Positive operators on three qubits: is AB + BA ≥ 0?

X, Y, Z are Pauli matrices, and a string is a product of them. Show that A and B are nonnegative, and decide whether AB + BA ≥ 0, as it would be for numbers.
  (a) A = 3 − 2Z₁Z₂ − 2X₂Z₃; B = 9 + 4X₂ − X₁X₂ + 4X₃
  (b) A = 5 + Z₁Z₂ + 3X₂Z₃; B = 8 − 4X₂ + 3X₁X₂ − X₃
  (c) A = 3 − 2Z₁Z₂ − X₂Z₃; B = 7 + 3X₂ + X₁X₂ + 3X₃
  (d) A = 4 + 3Z₁Z₂ − 2X₂Z₃; B = 6 − 3X₂ + X₁X₂ + 2X₃

Bounds are rounded outwards (lower ones down, upper ones up).

(a) A sum Σ aP of mutually anticommuting strings squares to Σ a², so it is at least −√(Σ a²). Splitting the terms into such groups,
  −2Z₁Z₂ − 2X₂Z₃ ≥ −√(4 + 4) = −2√2
and A ≥ 3 − 2√2 ≥ 0.17. Likewise
  4X₂ − X₁X₂ + 4X₃ ≥ −9 (term by term)
and B ≥ 0. If A and B commuted, that would settle it. But AB − BA = −16iZ₁Y₂ − 16iX₂Y₃.

Anticommuting pairs drop out of the symmetric product: AB + BA = 54 − 4Y₁Y₂ − 16Z₁Z₂X₃ − 36Z₁Z₂ − 16Z₃ + 4X₁Z₃ − 36X₂Z₃ + 24X₂ − 6X₁X₂ + 24X₃. The question is whether M = AB + BA = 54 + 2H is nonnegative, where H = −2Y₁Y₂ − 8Z₁Z₂X₃ − 18Z₁Z₂ − 8Z₃ + 2X₁Z₃ − 18X₂Z₃ + 12X₂ − 3X₁X₂ + 12X₃.

Take the state (unnormalized, with Z = 1 on ↑):
  2|↑↑↑⟩ − 3|↑↑↓⟩ − |↑↓↑⟩ + 2|↑↓↓⟩ − |↓↑↑⟩ + 2|↓↑↓⟩ + 2|↓↓↑⟩ − 3|↓↓↓⟩ on sites 1, 2 and 3, with ⟨X₂⟩ = ⟨X₃⟩ = −8/9, ⟨Z₃⟩ = ⟨Y₁Y₂⟩ = ⟨Z₁Z₂X₃⟩ = −4/9, ⟨X₁X₂⟩ = 1, ⟨X₁Z₃⟩ = ⟨Z₁Z₂⟩ = ⟨X₂Z₃⟩ = 4/9
This gives ⟨H⟩ = −2·(−4/9) − 8·(−4/9) − 18·(4/9) − 8·(−4/9) + 2·(4/9) − 18·(4/9) + 12·(−8/9) − 3 + 12·(−8/9) = −283/9 ≤ −31.4444. Then ⟨M⟩ = 54 + 2·(−283/9) = −80/9 ≤ −8.8888, so the inequality is false. M's least eigenvalue (uncertified) is about −8.985.

(b) Grouping the terms,
  Z₁Z₂ + 3X₂Z₃ ≥ −√(1 + 9) = −√10
and A ≥ 5 − √10 ≥ 1.83. Likewise
  −4X₂ + 3X₁X₂ − X₃ ≥ −8 (term by term)
and B ≥ 0. But AB − BA = −8iZ₁Y₂ − 6iX₂Y₃.

Now AB + BA = 80 − 6Y₁Y₂ − 2Z₁Z₂X₃ + 16Z₁Z₂ − 24Z₃ + 18X₁Z₃ + 48X₂Z₃ − 40X₂ + 30X₁X₂ − 10X₃. The question is whether M = AB + BA = 80 + 2H is nonnegative, where H = −3Y₁Y₂ − Z₁Z₂X₃ + 8Z₁Z₂ − 12Z₃ + 9X₁Z₃ + 24X₂Z₃ − 20X₂ + 15X₁X₂ − 5X₃.

Take these blocks side by side:
  5|↑↑⟩ + 6|↑↓⟩ − 6|↓↑⟩ − 5|↓↓⟩ on sites 1 and 2, with ⟨X₁⟩ = −60/61, ⟨X₂⟩ = 60/61, ⟨X₁X₂⟩ = −1, ⟨Y₁Y₂⟩ = ⟨Z₁Z₂⟩ = −11/61
  |↑⟩ + 2|↓⟩ on site 3, with ⟨X₃⟩ = 4/5, ⟨Z₃⟩ = −3/5
A term's mean is the product of its parts' means in the blocks. This gives ⟨H⟩ = −3·(−11/61) − (−11/61)·(4/5) + 8·(−11/61) − 12·(−3/5) + 9·(−60/61)·(−3/5) + 24·(60/61)·(−3/5) − 20·(60/61) + 15·(−1) − 5·(4/5) = −2506/61 ≤ −41.0819. Then ⟨M⟩ = 80 + 2·(−2506/61) = −132/61 ≤ −2.1639, so the inequality is false. M's least eigenvalue is about −2.448.

(c) Grouping the terms,
  −2Z₁Z₂ − X₂Z₃ ≥ −√(4 + 1) = −√5
and A ≥ 3 − √5 ≥ 0.76. Likewise
  3X₂ + X₁X₂ + 3X₃ ≥ −7 (term by term)
and B ≥ 0. But AB − BA = −12iZ₁Y₂ − 6iX₂Y₃.

Now AB + BA = 42 + 4Y₁Y₂ − 12Z₁Z₂X₃ − 28Z₁Z₂ − 6Z₃ − 2X₁Z₃ − 14X₂Z₃ + 18X₂ + 6X₁X₂ + 18X₃. The question is whether M = AB + BA = 42 + 2H is nonnegative, where H = 2Y₁Y₂ − 6Z₁Z₂X₃ − 14Z₁Z₂ − 3Z₃ − X₁Z₃ − 7X₂Z₃ + 9X₂ + 3X₁X₂ + 9X₃.

Take these blocks side by side:
  5|↑↑⟩ − 3|↑↓⟩ + 3|↓↑⟩ − 5|↓↓⟩ on sites 1 and 2, with ⟨X₁⟩ = 15/17, ⟨X₂⟩ = −15/17, ⟨X₁X₂⟩ = −1, ⟨Y₁Y₂⟩ = ⟨Z₁Z₂⟩ = 8/17
  2|↑⟩ − 3|↓⟩ on site 3, with ⟨X₃⟩ = −12/13, ⟨Z₃⟩ = −5/13
This gives ⟨H⟩ = 2·(8/17) − 6·(8/17)·(−12/13) − 14·(8/17) − 3·(−5/13) − (15/17)·(−5/13) − 7·(−15/17)·(−5/13) + 9·(−15/17) + 3·(−1) + 9·(−12/13) = −5121/221 ≤ −23.1719. Then ⟨M⟩ = 42 + 2·(−5121/221) = −960/221 ≤ −4.3438, so the inequality is false. M's least eigenvalue is about −4.450.

(d) Grouping the terms,
  3Z₁Z₂ − 2X₂Z₃ ≥ −√(9 + 4) = −√13
and A ≥ 4 − √13 ≥ 0.39. Likewise
  −3X₂ + X₁X₂ + 2X₃ ≥ −6 (term by term)
and B ≥ 0. But AB − BA = −18iZ₁Y₂ − 8iX₂Y₃.

Now AB + BA = 48 − 6Y₁Y₂ + 12Z₁Z₂X₃ + 36Z₁Z₂ + 12Z₃ − 4X₁Z₃ − 24X₂Z₃ − 24X₂ + 8X₁X₂ + 16X₃. The question is whether M = AB + BA = 48 + 2H is nonnegative, where H = −3Y₁Y₂ + 6Z₁Z₂X₃ + 18Z₁Z₂ + 6Z₃ − 2X₁Z₃ − 12X₂Z₃ − 12X₂ + 4X₁X₂ + 8X₃.

Take the state:
  2|↑↑↑⟩ − |↑↑↓⟩ + 3|↑↓↑⟩ − 3|↑↓↓⟩ − 3|↓↑↑⟩ + 3|↓↑↓⟩ − 2|↓↓↑⟩ + |↓↓↓⟩ on sites 1, 2 and 3, with ⟨X₂⟩ = 18/23, ⟨X₃⟩ = −22/23, ⟨Z₃⟩ = 3/23, ⟨X₁X₂⟩ = −1, ⟨X₁Z₃⟩ = −6/23, ⟨Y₁Y₂⟩ = ⟨Z₁Z₂⟩ = −13/23, ⟨X₂Z₃⟩ = 6/23, ⟨Z₁Z₂X₃⟩ = 14/23
This gives ⟨H⟩ = −3·(−13/23) + 6·(14/23) + 18·(−13/23) + 6·(3/23) − 2·(−6/23) − 12·(6/23) − 12·(18/23) + 4·(−1) + 8·(−22/23) = −637/23 ≤ −27.6956. Then ⟨M⟩ = 48 + 2·(−637/23) = −170/23 ≤ −7.3913, so the inequality is false. M's least eigenvalue is about −7.588.